Ground-state bootstrap of coupled anharmonic modes

On the whole of ℝ², with ħ = 1, H = ½(p_x² + p_y²) + V and
  V = −0.5x² + 0.5x⁴ + 0.5y² + y⁴ + 0.1xy + 0.5xy².
Bound the ground energy E₀ on both sides.

Bounds, including derived ones, are rounded outwards (lower ones down, upper ones up). Widths, growth factors and percentages come from the printed numbers, and keep two significant digits.

The partial derivatives of V are
  V_x = 2x³ + 0.5y² − x + 0.1y
  V_y = 4y³ + xy + 0.1x + y
Stationarity, ⟨[H, O]⟩ = 0, gives
  O = xp_x: ⟨p_x²⟩ = 2⟨x⁴⟩ + 0.5⟨xy²⟩ − ⟨x²⟩ + 0.1⟨xy⟩
  O = yp_y: ⟨p_y²⟩ = 4⟨y⁴⟩ + ⟨xy²⟩ + 0.1⟨xy⟩ + ⟨y²⟩
  O = p_x: 2⟨x³⟩ + 0.5⟨y²⟩ − ⟨x⟩ + 0.1⟨y⟩ = 0
  O = p_y: 4⟨y³⟩ + ⟨xy⟩ + 0.1⟨x⟩ + ⟨y⟩ = 0
So E₀ = ⟨ε⟩, with ε = 1.5x⁴ + 3y⁴ + 1.25xy² − x² + 0.2xy + y².

Every state has ⟨O†O⟩ ≥ 0, and the ground state also has ⟨O†[H, O]⟩ ≥ 0, as O cannot lower its energy. For O = ∂_x + W, with a polynomial W, these are ⟨P⟩ ≥ 0 and ⟨N⟩ ≥ 0, where
  P = xV_x + W² − W_x, N = ½V_xx − 2WV_x + 0.5|∇W|², and likewise in the other variables.

From below:
  O = ∂_x − 0.1 + 0.7x − 0.1x² + 0.7y²: P₁ = 2.01x⁴ − 0.14x²y² + 0.49y⁴ − 0.14x³ + 1.48xy² − 0.49x² + 0.1xy − 0.14y² + 0.06x − 0.69
  O = ∂_y + 1.5y: P₂ = 4y⁴ + xy² + 0.1xy + 3.25y² − 1.5
  ε − 0.5P₁ − 0.5P₂ = 0.495x⁴ + 0.07x²y² + 0.755y⁴ + 0.07x³ + 0.01xy² − 0.755x² + 0.1xy − 0.555y² − 0.03x + 1.095
This equals 0.63 + vᵀGv, where the positive pivots of G's Gaussian elimination show that it is a sum of squares:
  v = (y², xy, x², x, 1), G = [0.755, 0, −0.01, 0.005, −0.2775; 0, 0.09, 0, 0, 0.05; −0.01, 0, 0.495, 0.035, −0.39; 0.005, 0, 0.035, 0.025, −0.015; −0.2775, 0.05, −0.39, −0.015, 0.465], pivots ≈ 0.76, 0.090, 0.49, 0.022, 0.012
Hence E₀ ≥ 0.63.

From above:
  O = ∂_x + 2.4x: N₃ = −9.6x⁴ − 2.4xy² + 7.8x² − 0.48xy + 2.38
  O = ∂_y + 2.6y: N₄ = −20.8y⁴ − 5.2xy² − 0.52xy + 0.8y² + 0.5x + 3.88
  −ε − 0.2N₃ − 0.2N₄ = 0.42x⁴ + 1.16y⁴ + 0.27xy² − 0.56x² − 1.16y² − 0.1x − 1.252
This equals −1.8 + vᵀGv:
  v = (y², x², x, 1), G = [1.16, 0, 0.135, −0.58; 0, 0.42, 0, −0.3; 0.135, 0, 0.04, −0.05; −0.58, −0.3, −0.05, 0.548], pivots ≈ 1.2, 0.42, 0.024, 0.031
Hence E₀ ≤ 1.8.

Give weight 1 to x and y and weight 2 to each momentum. Both conditions, for all O up to a total weight, and stationarity, for products of two such O, form a semidefinite program in the moments. Its least and greatest ⟨H⟩ bound E₀, and its duals are checked exactly. The width between the bounds is relative to the zero-point energy, E₀ − min V ≈ 1.26.

constraints | free moments | lower | upper | width | seconds
⟨V⟩ with position moments only | 14 | −0.1323 | none | — | 0.02
weight 2, without ⟨O†[H, O]⟩ ≥ 0 | 11 | 0.72 | none | — | 0.03
weight 2 (8 operators) | 17 | 0.72 | 1.68 | 0.76 | 0.04
weight 3 (16 operators) | 35 | 1.1163 | 1.189 | 0.058 | 0.1
weight 4 (30 operators) | 52 | 1.122847 | 1.1248 | 0.0016 | 0.4
weight 5 (50 operators) | 85 | 1.12288634 | 1.1228917 | 4.3×10⁻⁶ | 3
weight 6 (80 operators) | 115 | 1.12288648 | 1.12288654 | 4.8×10⁻⁸ | 11

Trial states give E₀ ≤ 1.1258 (Hartree product) and E₀ ≤ 1.12288650 (44 oscillator states a variable). The bootstrap's upper bound passes the first at weight 4.

With constraints left out at weight 4, each bound's distance from the opposite end of the best interval, [1.12288648, 1.12288650], grows by the factor in brackets:

restriction | lower | upper
momenta appear in no product | 1.110 (×330) | 1.66 (×280)
no product of two momenta | 1.12255 (×8.5) | 1.1250 (×1.1)
⟨O†[H, O]⟩ ≥ 0 only to weight 3, stationarity kept | 1.1169 (×150) | 1.189 (×35)
⟨O†O⟩ only to weight 3 | 1.1173 (×140) | 1.155 (×17)
no O of weight 4 acts on y | 1.1217 (×30) | 1.140 (×8.9)

The same constraints bound other means. The further columns are uncertified.

mean of | certified at weight 4 | a loose optimum at weight 2, without ⟨O†[H, O]⟩ ≥ 0 | Hartree product state
x | [−0.1094, −0.1054] | −0.049 | −0.11
y | [0.00442, 0.00480] | 0.0057 | 0.0029
x² | [0.4554, 0.4602] | 0.73 | 0.46
y² | [0.26090, 0.26144] | 0.33 | 0.26
xy | [−0.00872, −0.00814] | −0.024 | −0.00031
x⁴ | [0.5353, 0.5381] | 0.54 | 0.53
p_x² | [0.5949, 0.5971] | 0.34 | 0.60

The covariance of x and y is in [−0.00826, −0.00761], so they are anticorrelated. A Gaussian with variances 0.41 and 0.25, centred at (−0.09, 0), gives E₀ ≤ 1.1593, above the best upper bound by 2.9% of the zero-point energy. The harmonic approximation min V + ½Σω, with min V ≈ −0.132 and ω ≈ 0.78, 1.48, gives 0.998, which is provably too low.